Temple and Schur bounds for Fe₄ as a sulfide-bridged cubane

Sites 1, 3, 4 are Fe²⁺ (s = 2); site 2 is Fe³⁺ (s = 5/2). H = Σ J Sᵢ·Sⱼ over 6 bonds (model values, cm⁻¹):
J = 250 on 2–3, 2–4
J = 200 on 1–2
J = 120 on 3–4
J = 50 on 1–3, 1–4
Bound E(S), the lowest energy of total spin S, and find the ground state's spin.

Bounds are rounded outwards (lower ones down, upper ones up), and the squared elements w and the terms of Schur's sum are rounded up. Errors and differences come from the printed numbers.

With S(…) summing spins, H is H₀ = 120 S₃·S₄ + 50 S₁·S(3,4) + 250 S(1,3,4)·S₂ plus V = −50 S₁·S₂. If S(3,4) and S(1,3,4) have spins a and b, H₀ has Kambe's levels ε = 35 a(a+1) − 100 b(b+1) + 125 S(S+1) − 1963.75. Also −50 S₁·S₂ ≥ −50×2×(5/2) = −250.

By Weyl, a sector's nth level is at least its nth ε − 250; ρ is this bound for n = 2. Its first Kambe state has ⟨H⟩ = η ≥ E, where each bond of V adds J × projection factors × the dot product of the groups it joins. V's squared elements w to other states follow from 6j symbols, and only nonzero ones are listed. Temple gives E ≥ η − Σw/(ρ − η) if η < ρ. The Schur complement gives E ≥ L if L < ρ and Σ w/(ε − 250 − L) ≤ η − L.

S = 7/2, 18 multiplets: (a, b) = (4, 6) at ε = −3495, (3, 5) at −2575, (4, 5) at −2295, (2, 4) at −1785, …
  η = −3495 − 50×(1/3)×(−35/2) = −9610/3, between −3203.334 and −3203.333, and ρ = −2825.
  To (4, 5) at −2295: w = 50²×455/198 < 5745
  Temple: E ≥ −3203.334 − 5745/378.333 ≥ −3218.52.
  Schur: L = −3211.95 works, as 5745/666.95 ≤ 8.614 ≤ 8.616.

S = 5/2, 18 multiplets: (a, b) = (3, 5) at ε = −3450, (4, 5) at −3170, (2, 4) at −2660, (3, 4) at −2450, …
  η = −3450 − 50×(2/5)×(−15) = −3150, and ρ = −3420.
  To (3, 4) at −2450: w = 50²×11/6 < 4584
  Temple fails, as η ≥ ρ.
  Schur: L = −3420.01 works, as 4584/720.01 ≤ 6.367 ≤ 270.01. Only L < ρ stops L from rising, although V doesn't couple the first state to the second.

S = 3/2, 15 multiplets: (a, b) = (2, 4) at ε = −3285, (3, 4) at −3075, (4, 4) at −2795, (1, 3) at −2625, …
  η = −3285 − 50×(1/2)×(−25/2) = −2972.5, and ρ = −3325.
  To (2, 3) at −2485: w = 50²×135/112 < 3014
  Temple fails, as η ≥ ρ.
  Schur: L = −3325.01 works, as 3014/590.01 ≤ 5.109 ≤ 352.51. Only L < ρ stops L from rising, although V doesn't couple the first state to the second.

S = 1/2, 9 multiplets: (a, b) = (1, 3) at ε = −3000, (2, 3) at −2860, (3, 3) at −2650, (0, 2) at −2470, …
  η = −3000 − 50×(2/3)×(−10) = −8000/3, between −2666.667 and −2666.666, and ρ = −3110.
  To (1, 2) at −2400: w = 50²×7/18 < 972.3
  Temple fails, as η ≥ ρ.
  Schur: L = −3110.01 works, as 972.3/460.01 ≤ 2.114 ≤ 443.343. Only L < ρ stops L from rising, although V doesn't couple the first state to the second.

Diagonalization certifies −3208.7649 ≤ E(7/2) ≤ −3208.7648. Errors from that upper end, relative to η − E ≈ −3203.333 + 3208.7648 = 5.4318, with Schur and Ritz keeping the lowest Kambe states exactly:
  Weyl: ≥ −3745 (9872%)
  Temple: ≥ −3218.52 (180%)
  1 to 2 states: ≥ −3211.95 (59%), ≤ −3203.333 (100%)
  3 to 5 states: ≥ −3208.7732 (0.15%), ≤ −3208.717 (0.88%)
  9 states: ≥ −3208.7649 (<0.01%), ≤ −3208.7645 (<0.01%)
Second-order perturbation theory, −3203.333 − 5745/1200 ≈ −3208.12, is too high by 12% of η − E.

For other spins Weyl gives E(9/2) ≥ −2620 from (4, 6), E(11/2) ≥ −1245 from (4, 6), E(13/2) ≥ 380 from (4, 6), and no less for the rest. That leaves S = 3/2, 5/2 and 7/2 open. With every sector diagonalized, E(7/2) ≤ −3208.7648 and any other spin has E ≥ −3155.264, so 7/2 is lowest, by at least 53.5008 cm⁻¹.